Infinite repulsion and resonating singlets on a graph of seven sites and twelve bonds

N electrons, at most one to a site, have the one-particle Hamiltonian T for each spin. Enclose the lowest eigenvalue E₀ for
  (a) T = (2c₁†c₂ − 2c₁†c₃ − 4c₁†c₄ − c₂†c₃ + 2c₂†c₄ + 2c₂†c₆ − 4c₂†c₇ − 2c₃†c₄ + c₃†c₆ − 2c₃†c₇ − c₅†c₆ + 2c₆†c₇ + h.c.) − 6c₁†c₁ − 8c₂†c₂ − c₃†c₃ − 6c₄†c₄ + c₅†c₅ − 2c₆†c₆ − 6c₇†c₇; N = 6
  (b) T = (c₁†c₂ + c₁†c₃ − c₁†c₄ − 3c₂†c₃ + c₂†c₄ − c₂†c₆ − c₂†c₇ + c₃†c₄ − 2c₃†c₆ − 2c₃†c₇ − 2c₅†c₆ − c₆†c₇ + h.c.) − c₂†c₂ − 8c₃†c₃ + c₅†c₅ − 8c₆†c₆; N = 6
  (c) T = (−2c₁†c₂ − 2c₁†c₃ − 2c₁†c₄ − 5c₂†c₃ − 4c₂†c₄ − c₂†c₆ − c₂†c₇ − 4c₃†c₄ − c₃†c₆ − c₃†c₇ − c₅†c₆ − c₆†c₇ + h.c.) − 8c₂†c₂ − 7c₃†c₃ − 5c₄†c₄ + c₅†c₅ − c₆†c₆; N = 6
  (d) T = (−4c₁†c₂ − 4c₁†c₃ − 2c₁†c₄ − 6c₂†c₃ − 2c₂†c₄ − 4c₂†c₆ − 2c₂†c₇ − 2c₃†c₄ − 2c₃†c₆ − c₃†c₇ − c₅†c₆ − 2c₆†c₇ + h.c.) − 6c₁†c₁ − 14c₂†c₂ − 8c₃†c₃ − 8c₆†c₆; N = 6

Bounds are rounded outwards (lower ones down, upper ones up). Percentages come from the rounded numbers as printed.

(a) Let P remove double occupancy, so that the Hamiltonian is H = PTP, summed over spins. For b = Σ vᵢcᵢ, the positive operator bPb†, summed over spins, acts as 2Σ vᵢ²(1 − nᵢ) minus the cross terms of b†b (Brandt and Giesekus). With b = 2c₁ − c₂ + c₃ + 2c₄, c₅ + c₆, 2c₂ + c₃ − c₆ + 2c₇, the vᵢ² add to (4, 5, 2, 4, 1, 2, 4), and
  H = Σ bPb† − 44 + 2n₁ + 2n₂ + 3n₃ + 2n₄ + 3n₅ + 2n₆ + 2n₇.
Filling the six sites with the smallest coefficients gives E₀ ≥ −44 + 13 = −31.

Apply every b† of both spins to the vacuum, and then P. Each Pb† annihilates the result, since Pb†P = Pb† and b†² = 0. Up to a common factor, each b†↑b†↓ places one singlet (i,j) = (c†ᵢ↑c†ⱼ↓ + c†ⱼ↑c†ᵢ↓)/√2 with amplitude vᵢvⱼ. Two coverings of the same sites form loops together, and overlap by (−½)^(N/2 − loops). Each row collects the coverings with the same empty sites:
empty sites | state | squared norm
1 | −4(2,4)(3,7)(5,6) + 8(2,7)(3,4)(5,6) | 16 + 64 + 32 = 112
2 | 8(1,4)(3,7)(5,6) | 64
3 | 16(1,4)(2,7)(5,6) | 256
4 | −4(1,2)(3,7)(5,6) + 8(1,3)(2,7)(5,6) | 16 + 64 + 32 = 112
7 | 8(1,4)(2,3)(5,6) | 64
The squares vanish on this state. Its energy is the rest of H with every nᵢ = 1, less the empty sites' coefficients averaged by these norms: ⟨H⟩ = −28 − (352·2 + 256·3)/608 = −578/19 ≤ −30.4210.

Hence −31 ≤ E₀ ≤ −30.4210, a gap of 41% of the trial energy's depth below the best single configuration (at −29). Numerically (uncertified) E₀ ≈ −30.4652, so the lower bound has 92% of the slack.

(b) With b = c₁ − c₂ − c₃ + c₄, c₅ + 2c₆, c₂ + 2c₃ + c₆ + c₇, the vᵢ² add to (1, 2, 5, 1, 1, 5, 1), and
  H = Σ bPb† − 32 + 2n₁ + 3n₂ + 2n₃ + 2n₄ + 3n₅ + 2n₆ + 2n₇.
Filling the six sites with the smallest coefficients gives E₀ ≥ −32 + 13 = −19.

The projected product has the parts
empty sites | state | squared norm
1 | −4(2,4)(3,7)(5,6) − 2(2,7)(3,4)(5,6) | 16 + 4 − 8 = 12
2 | 4(1,4)(3,7)(5,6) | 16
3 | 2(1,4)(2,7)(5,6) | 4
4 | −4(1,2)(3,7)(5,6) − 2(1,3)(2,7)(5,6) | 16 + 4 − 8 = 12
7 | 4(1,4)(2,3)(5,6) | 16
So ⟨H⟩ = −16 − (44·2 + 16·3)/60 = −274/15 ≤ −18.2666.

Hence −19 ≤ E₀ ≤ −18.2666, a gap of 58% of the trial energy's depth below the best single configuration (at −17). Numerically E₀ ≈ −18.3172, so the lower bound has 93% of the slack.

(c) With b = c₁ + 2c₂ + 2c₃ + 2c₄, c₅ + c₆, c₂ + c₃ + c₆ + c₇, the vᵢ² add to (1, 5, 5, 4, 1, 2, 1), and
  H = Σ bPb† − 38 + 2n₁ + 2n₂ + 3n₃ + 3n₄ + 3n₅ + 3n₆ + 2n₇.
Filling the six sites with the smallest coefficients gives E₀ ≥ −38 + 15 = −23.

The projected product has the parts
empty sites | state | squared norm
1 | 4(2,4)(3,7)(5,6) + 4(2,7)(3,4)(5,6) | 16 + 16 − 16 = 16
2 | 2(1,4)(3,7)(5,6) | 4
3 | 2(1,4)(2,7)(5,6) | 4
4 | 2(1,2)(3,7)(5,6) + 2(1,3)(2,7)(5,6) | 4 + 4 − 4 = 4
7 | 2(1,4)(2,3)(5,6) | 4
So ⟨H⟩ = −20 − (24·2 + 8·3)/32 = −89/4 = −22.25.

Hence −23 ≤ E₀ ≤ −22.25, a gap of 60% of the trial energy's depth below the best single configuration (at −21). Numerically E₀ ≈ −22.4678, so the lower bound has 71% of the slack.

(d) With b = 2c₁ + 2c₂ + 2c₃ + c₄, c₅ + c₆, 2c₂ + c₃ + 2c₆ + c₇, the vᵢ² add to (4, 8, 5, 1, 1, 5, 1), and
  H = Σ bPb† − 50 + 2n₁ + 2n₂ + 2n₃ + 2n₄ + 2n₅ + 2n₆ + 2n₇.
Filling the six sites with the smallest coefficients gives E₀ ≥ −50 + 12 = −38.

The projected product has the parts
empty sites | state | squared norm
1 | 2(2,4)(3,7)(5,6) + 4(2,7)(3,4)(5,6) | 4 + 16 − 8 = 12
2 | 2(1,4)(3,7)(5,6) | 4
3 | 4(1,4)(2,7)(5,6) | 16
4 | 4(1,2)(3,7)(5,6) + 8(1,3)(2,7)(5,6) | 16 + 64 − 32 = 48
7 | 4(1,4)(2,3)(5,6) | 16
This state is not zero, the squares vanish on it, and it leaves only the costliest sites empty. The bounds meet, so E₀ = −38.